An angle-dependent inverse-square term in three dimensions

(a) In polar coordinates in three dimensions, let K = −∇² + 16r² + V(θ)/r² with V = 6 + (1/4) cos θ − (1/2) cos²θ + 9 cos³θ (ħ²/2m = 1). Decide whether K is bounded below, and if so enclose its lowest energy E₀.
(b) As in (a), with V = 9 + 4 cos θ − (1/2) cos²θ + 9 cos³θ.
(c) As in (a), with V = 14 + 9 cos θ − (1/2) cos²θ + 9 cos³θ.

Bounds are rounded outwards (lower ones down, upper ones up). Gaps and percentages come from the rounded numbers as printed.

(a) Let Λ be the lowest level of the angular operator H = L² + V. The radial problem has Λ/r², so by Hardy's inequality K is bounded below if Λ > −1/4, and not if Λ < −1/4. The ground state of H has no node, so work among functions of θ alone. The angular Laplacian is Δψ = ψ″ + ψ′ cot θ, with weight sin θ. With c = cos θ ∈ [−1, 1], V = 9c³ − c²/2 + c/4 + 6.

For real W(θ), integrating ‖ψ′ + Wψ‖² by parts gives H = A†A + U, with A = d/dθ + W and U = V + div W − W², where div W = W′ + W cot θ. As A†A ≥ 0, Λ ≥ inf U, and a number lies under U if the difference can be written with no negative term. With W = (bc + a) sin θ, U = b²c⁴ + (2ab + 9)c³ + (a² − b² + 3b − 1/2)c² + (−2ab + 2a + 1/4)c − a² − b + 6, and inf U is largest near a = −1.53 and b = 1.39. For W = (7c/5 − 61/40) sin θ,
  div W = 21c²/5 − 61c/20 − 7/5 and W² = −49c⁴/25 + 427c³/100 − 117c²/320 − 427c/100 + 3721/1600
  U = 49c⁴/25 + 473c³/100 + 1301c²/320 + 147c/100 + 3639/1600
  U − 1993/960 = (c + 7/8)²[(49/25)(c + 65/196)² + 17891/862400] + (189/3520)(c + 41/72)² ≥ 0
so Λ ≥ 1993/960 > 2.07.

Take ψ = 1 − 4c + 4c², so that ψ′ = (4 − 8c) sin θ. Averaging over the normalized measure, ⟨cⁿ⁺²⟩/⟨cⁿ⟩ = (n + 1)/(n + 3) and odd moments vanish, so ⟨c²⟩ = 1/3, ⟨c⁴⟩ = 1/5 and ⟨c⁶⟩ = 1/7. Then
  norm = ⟨16c⁴ − 32c³ + 24c² − 8c + 1⟩ = 16/5 + 8 + 1 = 61/5
  kinetic = ⟨−64c⁴ + 64c³ + 48c² − 64c + 16⟩ = −64/5 + 16 + 16 = 96/5
  potential = ⟨144c⁷ − 296c⁶ + 236c⁵ + 4c⁴ − 173c³ + 283c²/2 − 191c/4 + 6⟩ = −296/7 + 4/5 + 283/6 + 6 = 2453/210
and Λ ≤ (96/5 + 2453/210)/(61/5) = 6485/2562 < 2.54.

So K is bounded below. Its Friedrichs extension has E₀ = 8(1 + √(Λ + 1/4)), which increases with Λ: E₀ ≥ 8(1 + √(2233/960)) = 8 + √33495/15 > 20.20 and E₀ ≤ 8(1 + √(14251/5124)) < 21.35.

So 20.20 ≤ E₀ ≤ 21.35, a gap of 5.7% of E₀ itself. Numerically (uncertified) E₀ ≈ 20.293. On the same scale the lower bound misses it by 0.46%, and the upper by 5.2%.

(b) With c = cos θ ∈ [−1, 1], V = 9c³ − c²/2 + 4c + 9.

With W = ac sin θ, U = a²c⁴ + 9c³ + (−a² + 3a − 1/2)c² + 4c + 9 − a, and inf U is largest near a = 3.18. For W = 3c sin θ,
  div W = 9c² − 3 and W² = 9c² − 9c⁴
  U = 9c⁴ + 9c³ − c²/2 + 4c + 6
  U − 4/3 = 9c⁴ + 9c³ − c²/2 + 4c + 14/3 = 9(c² + c/2 − 3/8)² + 4(c + 59/64)² + 5/3072 ≥ 0
so Λ ≥ 4/3 > 1.3.

Take ψ = 1 − 5c + 5c², so that ψ′ = (5 − 10c) sin θ. Averaging over the normalized measure, ⟨cⁿ⁺²⟩/⟨cⁿ⟩ = (n + 1)/(n + 3) and odd moments vanish, so ⟨c²⟩ = 1/3, ⟨c⁴⟩ = 1/5 and ⟨c⁶⟩ = 1/7. Then
  norm = ⟨25c⁴ − 50c³ + 35c² − 10c + 1⟩ = 5 + 35/3 + 1 = 53/3
  kinetic = ⟨−100c⁴ + 100c³ + 75c² − 100c + 25⟩ = −20 + 25 + 25 = 30
  potential = ⟨225c⁷ − 925c⁶/2 + 440c⁵ − 165c⁴/2 − 296c³ + 549c²/2 − 86c + 9⟩ = −925/14 − 33/2 + 183/2 + 9 = 251/14
and Λ ≤ (30 + 251/14)/(53/3) = 2013/742 < 2.8.

So K is bounded below. Its Friedrichs extension has E₀ = 8(1 + √(Λ + 1/4)), which increases with Λ: E₀ ≥ 8(1 + √(19/12)) = 8 + 4√57/3 > 18.0 and E₀ ≤ 8(1 + √(4397/1484)) < 21.8.

So 18.0 ≤ E₀ ≤ 21.8, a gap of 19% of E₀ itself. Numerically (uncertified) E₀ ≈ 20.13. On the same scale the lower bound misses it by 11%, and the upper by 8.3%.

(c) With c = cos θ ∈ [−1, 1], V = 9c³ − c²/2 + 9c + 14.

With W = a sin θ, U = 9c³ + (a² − 1/2)c² + (2a + 9)c + 14 − a², and inf U is largest near a = −3.40. For W = −(17/5) sin θ,
  div W = −34c/5 and W² = 289/25 − 289c²/25
  U = 9c³ + 553c²/50 + 11c/5 + 61/25
  U − 23/10 = 9c³ + 553c²/50 + 11c/5 + 7/50 = (c + 1)[9(c + 103/900)² + 1991/90000] ≥ 0
so Λ ≥ 23/10 = 2.3.

Take ψ = 1 − 9c + 10c², so that ψ′ = (9 − 20c) sin θ. Averaging over the normalized measure, ⟨cⁿ⁺²⟩/⟨cⁿ⟩ = (n + 1)/(n + 3) and odd moments vanish, so ⟨c²⟩ = 1/3, ⟨c⁴⟩ = 1/5 and ⟨c⁶⟩ = 1/7. Then
  norm = ⟨100c⁴ − 180c³ + 101c² − 18c + 1⟩ = 20 + 101/3 + 1 = 164/3
  kinetic = ⟨−400c⁴ + 360c³ + 319c² − 360c + 81⟩ = −80 + 319/3 + 81 = 322/3
  potential = ⟨900c⁷ − 1670c⁶ + 1899c⁵ − 865c⁴/2 − 1593c³ + 2503c²/2 − 243c + 14⟩ = −1670/7 − 173/2 + 2503/6 + 14 = 2228/21
and Λ ≤ (322/3 + 2228/21)/(164/3) = 2241/574 < 4.0.

So K is bounded below. Its Friedrichs extension has E₀ = 8(1 + √(Λ + 1/4)), which increases with Λ: E₀ ≥ 8(1 + √(51/20)) = 8 + 4√255/5 > 20.7 and E₀ ≤ 8(1 + √(4769/1148)) < 24.4.

So 20.7 ≤ E₀ ≤ 24.4, a gap of 17% of E₀ itself. Numerically (uncertified) E₀ ≈ 22.01. On the same scale the lower bound misses it by 6.0%, and the upper by 11%.